The ground-state spin of Fe₁₅ as a ring of 15

All 15 sites are Fe³⁺ (s = 5/2). H = Σ J Sᵢ·Sⱼ over 15 bonds (model values, cm⁻¹):
J = 60 on 1–2, 1–15, 2–3, 3–4, 4–5, 5–6, 6–7, 7–8, 8–9, 9–10, 10–11, 11–12, 12–13, 13–14, 14–15
Without diagonalizing, which total spin from 1/2 to 75/2 has the least energy E(S)? M is the total Sᶻ.

Bounds are rounded outwards (lower ones down, upper ones up) unless marked “about”. Differences and the percentage come from the printed bounds.

Lieb–Mattis fails on the loop 1–2–3–4–5–6–7–8–9–10–11–12–13–14–15–1, with its 15 antiferromagnetic bonds. A best collinear state turns 2, 4, 6, 8, 10, 12, 14 down and frustrates 1–15, for an energy −5625 + 2×375 = −4875 and |M| = 5/2. A matrix-product state certifies E(1/2) ≤ −6395.1. Any sector with a lower bound above that is out.

Split H − 240M into solvable pieces and their symmetry images, whose minima add up to a lower bound. S(A) sums the spins on the sites A, and a ⊗ b → c gives the sizes of two spins and of their sum. M′ is a piece's own M:
  60 S₁·S₂ − 120M′ is least at 5/2 ⊗ 5/2 → 1: 60×(−7.75) − 120×1 = −585 [15 images]
The pieces' fields total 2×120 = 240 on every site. The sum is −15×585 = −8775, so at M = S, E(S) ≥ −8775 + 240S. That reaches −6395.1 at S ≈ 9.92, and excludes S ≥ 21/2.

A moment bound minimizes ⟨H⟩ requiring only ⟨O†O⟩ ≥ 0 for spin polynomials O of a given degree (at degree 3, scalars and vectors on connected sites), and that S² acts as S(S+1) in the moments used. Optimality adds two facts about a sector's lowest state: ⟨[H, Sᵢ·Sⱼ×Sₖ]⟩ = 0, and ⟨[O, [H, O]]⟩ ≥ 0 for O = Σ c Sᵢ·Sⱼ. Certified bounds on E(S) (costs are for S = 1/2), with a dash where one wasn't run:
S | multiplets | degree 1 (7 moments, <0.1 s) ≥ | degree 2 (231, 0.3 s) ≥ | + optimality (231, 0.7 s) ≥ | + degree 3 (351, 0.8 s) ≥ | trial ≤
1/2 | 6.1×10⁸ | −7697.0 | −6438.3 | −6430.7 | −6413.2 | −6395.1
3/2 | 1.2×10⁹ | −7673.3 | −6416.4 | −6407.3 | −6390.5 | −6358.5
5/2 | 1.7×10⁹ | −7633.7 | −6377.3 | – | – | –
7/2 | 2.1×10⁹ | −7578.3 | −6320.6 | – | – | –
9/2 | 2.3×10⁹ | −7507.1 | −6246.1 | – | – | –
11/2 | 2.5×10⁹ | −7420.1 | −6153.5 | – | – | –
13/2 | 2.5×10⁹ | −7317.2 | −6042.8 | – | – | –
15/2 | 2.5×10⁹ | −7198.5 | −5914.2 | – | – | –
17/2 | 2.3×10⁹ | −7064.0 | −5767.9 | – | – | –
19/2 | 2.1×10⁹ | −6913.7 | −5604.4 | – | – | –
The spins not listed are already excluded.

Degree 1 removes none; degree 2 removes S = 5/2 to 19/2; optimality removes none; degree 3 removes S = 3/2. E(1/2) is enclosed to 18.1 cm⁻¹ (0.28% of 6395.1). So the ground state has S = 1/2, and not the collinear 5/2. The lowest level of another spin lies between −6390.5 + 6395.1 = 4.6 and −6358.5 + 6413.2 = 54.7 cm⁻¹ higher. In H − hM, no higher spin crosses before h = 4.6 cm⁻¹, about 4.9 T at g = 2 (0.9337 cm⁻¹ per tesla).

Uncertified, symmetrized ⟨Sᵢ·Sⱼ⟩ at S = 1/2 in the last relaxation (trial state in brackets), for one bond of each symmetry class: −7.13 (−7.11) on 1–2.